Weighted cluster bounds for the extended Hubbard model of polythienoacene

An infinite chain of C2S units is modelled by one π orbital on each of the sites A, B (carbon); C (sulfur). Each cell's bonds, with the far end's cell offset in brackets, are of three types:
  α: A–B, with t = 2.6
  β: B–A(1), with t = 2.2
  γ: A–C, C–B(1), with t = 1.7
Coordination numbers are 3 for A and B, and 2 for C.

  H = Σ_bonds [−t T_ij + V q_i q_j] + Σ_sites (U/2) q_i²,

with T_ij = Σ_σ (c†_iσ c_jσ + h.c.) and q_i = n_i − Z_i. Here V = 1 and U = 5; Z = 1 on A and B; Z = 2 on C. Energies are in eV. There are n = 4/3 electrons per site, or 4 per cell, and e is the ground-state energy per site. How well do clusters of 2 to 8 sites bound e from below?

Bounds are rounded outwards (lower ones down, upper ones up), and levels are rounded down unless marked “about”. Unless stated otherwise, gaps and percentages come from the printed numbers.

Single bonds. Sharing each site's terms equally among its bonds writes H − μ Σ q_i, with μ = 5.4, as a sum of two-site operators h.
  α, 1 per cell (1 = A, 2 = B): h = −2.6 T_12 + q_1 q_2 + (5/6)(q_1² + q_2²) − 1.8(q_1 + q_2). With N = 0 to 4 electrons the lowest levels are 94/15, 1/30, −4.8774, −107/30 and −14/15.
  β, 1 per cell (1 = B, 2 = A): h = −2.2 T_12 + q_1 q_2 + (5/6)(q_1² + q_2²) − 1.8(q_1 + q_2). The levels are 94/15, 13/30, −4.0793, −19/6 and −14/15.
  γ, 2 per cell (1 = A, 2 = C): h = −1.7 T_12 + q_1 q_2 + (5/6) q_1² + 1.25 q_2² − 1.8 q_1 − 2.7 q_2. The levels are 451/30, 6.7840, 0.4606, 119/120 − (17/120)√193 ≥ −0.9765 and −29/30.
A cell has ⟨Σ q_i⟩ = 0, so e ≥ [−4.8774 − 4.0793 + 2 × (−0.9765)]/3 ≥ −3.6366.

Upper bounds come from trial states. Uncorrelated sites, filled at random so as to minimize just the on-site terms, have energy 0. A Hartree–Fock state with no appreciable local spins and about equal densities on equivalent sites gives e ≤ −1.8150. Matrix-product states of bond dimension 16, 40 and 100 give e ≤ −1.8767, −1.8908 and −1.8913. A gap is the distance from a lower bound to −1.8913, relative to the energy 1.8913 gained over the uncorrelated sites.

Anderson's clusters. Averaging a ground state over the lattice's symmetries keeps its energy and gives equivalent terms equal means. The equivalent sites are A ~ B. So if a cluster operator h has the same total coefficient, for each type of term, as one cell of H − μ Σ q_i, then 3e = ⟨h⟩, which is at least the lowest level λ of h over all sectors of particle number and Sᶻ. Each bound has its own best μ, and a cluster's means refer to a mixture of the lowest states of h with the right density. Several clusters (I, II, …) may share h, and then their λ add. In equal sharing, each of them counts once for every symmetric copy that it has per cell. The table gives the lower bound on e when each total is shared equally, and when the shares are optimized. Sites are named by position, so B1 is site B of cell 1.
row | sites | shape | bonds | largest sector | equal weights | optimized | gap | seconds
(a) | A0 B0 A1; A0 B0 C0 | path; path | 1α 1β; 1α 1γ | 9 | −2.9315 | −2.6494 | 40% | 0.2
(b) | A0 B0 C0; B0 A1 C1 | path; path | 1α 1γ; 1β 1γ | 9 | −3.2259 | −3.2010 | 69% | 0.2
(c) | A0 B0 C0 A1 | path | 1α 1β 1γ | 36 | −2.4951 | −2.4482 | 29% | 0.2
(d) | B0 A1 B1 C1 | star | 1α 1β 1γ | 36 | −2.3995 | −2.2577 | 19% | 0.2
(e) | A0 B0 C0 A1 B1 | 5-ring | 2α 1β 2γ | 100 | −2.3072 | −2.2851 | 21% | 0.2
(f) | A0 C0 A1 B1 A2 | tree | 1α 1β 2γ | 100 | −2.3294 | −2.0999 | 11% | 0.5
(g) | A0 B0 C0 A1 B1 A2 | 5-ring, one dangling site | 2α 2β 2γ | 400 | −2.1723 | −2.0628 | 9.1% | 1
(h) | C0 A1 B1 A2 B2 C2 | tree | 2α 1β 2γ | 400 | −2.2637 | −2.1895 | 16% | 0.4
(i) | A0 B0 C0 A1 B1 A2 B2 | 5-ring, two dangling sites | 3α 2β 2γ | 1225 | −2.1558 | −2.0377 | 7.7% | 3
(j) | C0 A1 B1 C1 A2 B2 C2 | 5-ring, two dangling sites | 2α 1β 4γ | 1225 | −2.2018 | −2.0937 | 11% | 2
(k) | A0 B0 C0 A1 B1 C1 A2 B2 | two 5-rings | 3α 2β 4γ | 4900 | −2.1045 | −1.9952 | 5.5% | 11
With equal weights (j) loses to some smaller cluster. Optimized, (f) with 5 sites beats every equal-weight row. At equal size, optimized (f) beats (e) despite having fewer bonds.

Number the sites as listed, from 1. Row (a) has bonds α 12, β 23 in I and α 12, γ 13 in II. Its optimized weights, at μ = 2.73, round to
  h on I = −2.2 T_12 − 2.2 T_23 + 0.69 q_1² + 2.91 q_2² + 0.76 q_3² + 0.8 q_1 q_2 + q_2 q_3 − 0.42 q_1 − 2.41 q_2 − 0.52 q_3.
  h on II = −0.4 T_12 − 3.4 T_13 + 1.02 q_1² − 0.38 q_2² + 2.5 q_3² + 0.2 q_1 q_2 + 2 q_1 q_3 − 2.02 q_1 − 0.09 q_2 − 2.73 q_3.
With 0, 1, 2, … electrons the lowest levels are about 9.51, 0.90, −4.29, −5.025, −5.024, −2.08, 2.81 on I; 22.41, 8.46, −1.85, −2.923, −2.924, −2.921, −1.27 on II. The proved minima give e ≥ [−5.0251 − 2.9239]/3 ≥ −2.6497. A separate certificate, not shown, has less rounded coefficients, and its own minima over all particle numbers give −2.6494.

Row (f) has bonds α 34, β 45, γ 12 24. Its optimized weights, at μ = 1.16, round to
  h = −2.6 T_34 − 2.2 T_45 − 1.16 T_12 − 2.24 T_24 + 0.33 q_3² + 4.61 q_4² + 0.06 q_5² + 2.5 q_2² + q_3 q_4 + q_4 q_5 − 0.12 q_1 q_2 + 2.12 q_2 q_4 − 0.37 q_1 − 0.23 q_3 − 1.6 q_4 − 0.12 q_5 − 1.16 q_2.
The levels are about 25.64, 11.02, 0.70, −3.52, −6.21, −6.301, −6.297, −6.302, −6.306, −2.72, 4.68. The proved minimum gives e ≥ −6.3063/3 = −2.1021. A separate certificate with less rounded coefficients gives −2.0999.

Row (g) has bonds α 12 45, β 24 56, γ 13 35. Its optimized weights, at μ = 1.61, round to
  h = −0.29 T_12 − 2.31 T_45 − 0.59 T_24 − 1.61 T_56 − 1.3 T_13 − 2.1 T_35 + 0.15 q_1² + 0.43 q_2² + 1.26 q_4² + 3.05 q_5² + 0.11 q_6² + 2.5 q_3² + 0.07 q_1 q_2 + 0.93 q_4 q_5 + 0.47 q_2 q_4 + 0.53 q_5 q_6 + 0.1 q_1 q_3 + 1.9 q_3 q_5 − 0.45 q_1 − 0.39 q_2 − 0.87 q_4 − 1.47 q_5 − 0.04 q_6 − 1.61 q_3.
The levels are about 27.44, 14.41, 4.40, −0.37, −3.91, −5.17, −6.06, −6.187, −6.191, −5.78, −5.08, −1.81, 3.78. The proved minimum gives e ≥ −6.1906/3 ≥ −2.0636. A separate certificate with less rounded coefficients gives −2.0628.

Row (i) has bonds α 12 45 67, β 24 56, γ 13 35. In its certificate, at μ = 2.03, h is the sum over rows of the coefficient times the average of the operators.
operators | equal share | mean at equal shares (uncertified) | optimized coefficient, rounded
T_ij on α bonds, total −2.6:
  T_12 | 1/3 | 1.26 | −0.2
  T_45 | 1/3 | 1.06 | −2
  T_67 | 1/3 | 1.39 | −0.4
T_ij on β bonds, total −2.2:
  T_24 | 1/2 | 1.42 | −0.49
  T_56 | 1/2 | 1.08 | −1.71
T_ij on γ bonds, total −3.4:
  T_13 | 1/2 | 0.80 | −1.31
  T_35 | 1/2 | 0.79 | −2.09
q_i² on A and B, total 5:
  q_1² | 1/6 | 0.41 | 0.17
  q_2² | 1/6 | 0.42 | 0.31
  q_4² | 1/6 | 0.43 | 0.98
  q_5² | 1/6 | 0.45 | 2.64
  q_6² | 1/6 | 0.43 | 0.74
  q_7² | 1/6 | 0.36 | 0.16
q_i q_j on α bonds, total 1:
  q_1 q_2 | 1/3 | −0.17 | 0.11
  q_4 q_5 | 1/3 | −0.13 | 0.68
  q_6 q_7 | 1/3 | −0.18 | 0.21
q_i q_j on β bonds, total 1:
  q_2 q_4 | 1/2 | −0.22 | 0.33
  q_5 q_6 | 1/2 | −0.14 | 0.67
q_i q_j on γ bonds, total 2:
  q_1 q_3 | 1/2 | −0.13 | 0.27
  q_3 q_5 | 1/2 | −0.11 | 1.73
q_i on A and B, total −4.06:
  q_1 | 1/6 | 0.14 | −0.53
  q_2 | 1/6 | 0.07 | −0.38
  q_4 | 1/6 | 0.13 | −0.81
  q_5 | 1/6 | 0.08 | −1.55
  q_6 | 1/6 | 0.12 | −0.52
  q_7 | 1/6 | 0.20 | −0.27
The terms that leave no choice add 2.5 q_3² − 2.03 q_3.
The levels are about 29.12, 16.13, 6.20, 1.47, −2.18, −3.76, −4.93, −5.58, −6.114, −6.112, −5.98, −5.60, −4.97, −1.97, 2.94. The proved minimum gives e ≥ −6.1137/3 = −2.0379. A separate certificate with less rounded coefficients gives −2.0377. Equal weights let ⟨T_24⟩ exceed ⟨T_56⟩ by 0.34, and the optimum brings both to about 1.12.

Reweighting (i) gains 0.1181, or 45% of its gap at equal weights. By the unrounded bounds of separate runs, reweighting only T_ij gives 48% of that gain, only q_i q_j gives 9%, only q_i gives 5% and only q_i² gives 3%. Reweighting all but T_ij gives 48%, all but q_i q_j gives 97%, all but q_i gives 80% and all but q_i² gives 63%.

The gap 0.1464 of (i) splits among the terms of H by the difference of their uncertified means:
term | coefficient per site | mean in the bound | in the best trial state | part of the gap
T_ij on α bonds | −13/15 | 1.326 | 1.429 | −0.089
T_ij on β bonds | −11/15 | 1.125 | 0.850 | 0.202
T_ij on γ bonds | −17/15 | 0.685 | 0.643 | 0.048
q_i² on A and B | 5/3 | 0.414 | 0.407 | −0.012
q_i² on C | 5/6 | 0.226 | 0.198 | −0.023
q_i q_j on α bonds | 1/3 | −0.178 | −0.199 | −0.007
q_i q_j on β bonds | 1/3 | −0.135 | −0.086 | 0.016
q_i q_j on γ bonds | 2/3 | −0.092 | −0.075 | 0.011

Result: −1.9952 ≤ e ≤ −1.8913 eV, a gap of 5.5%. The lower bound comes from row (k), by a separate certificate that is not shown. The best mean-field energy found, −1.8150, is too high by 0.0763 to 0.1802.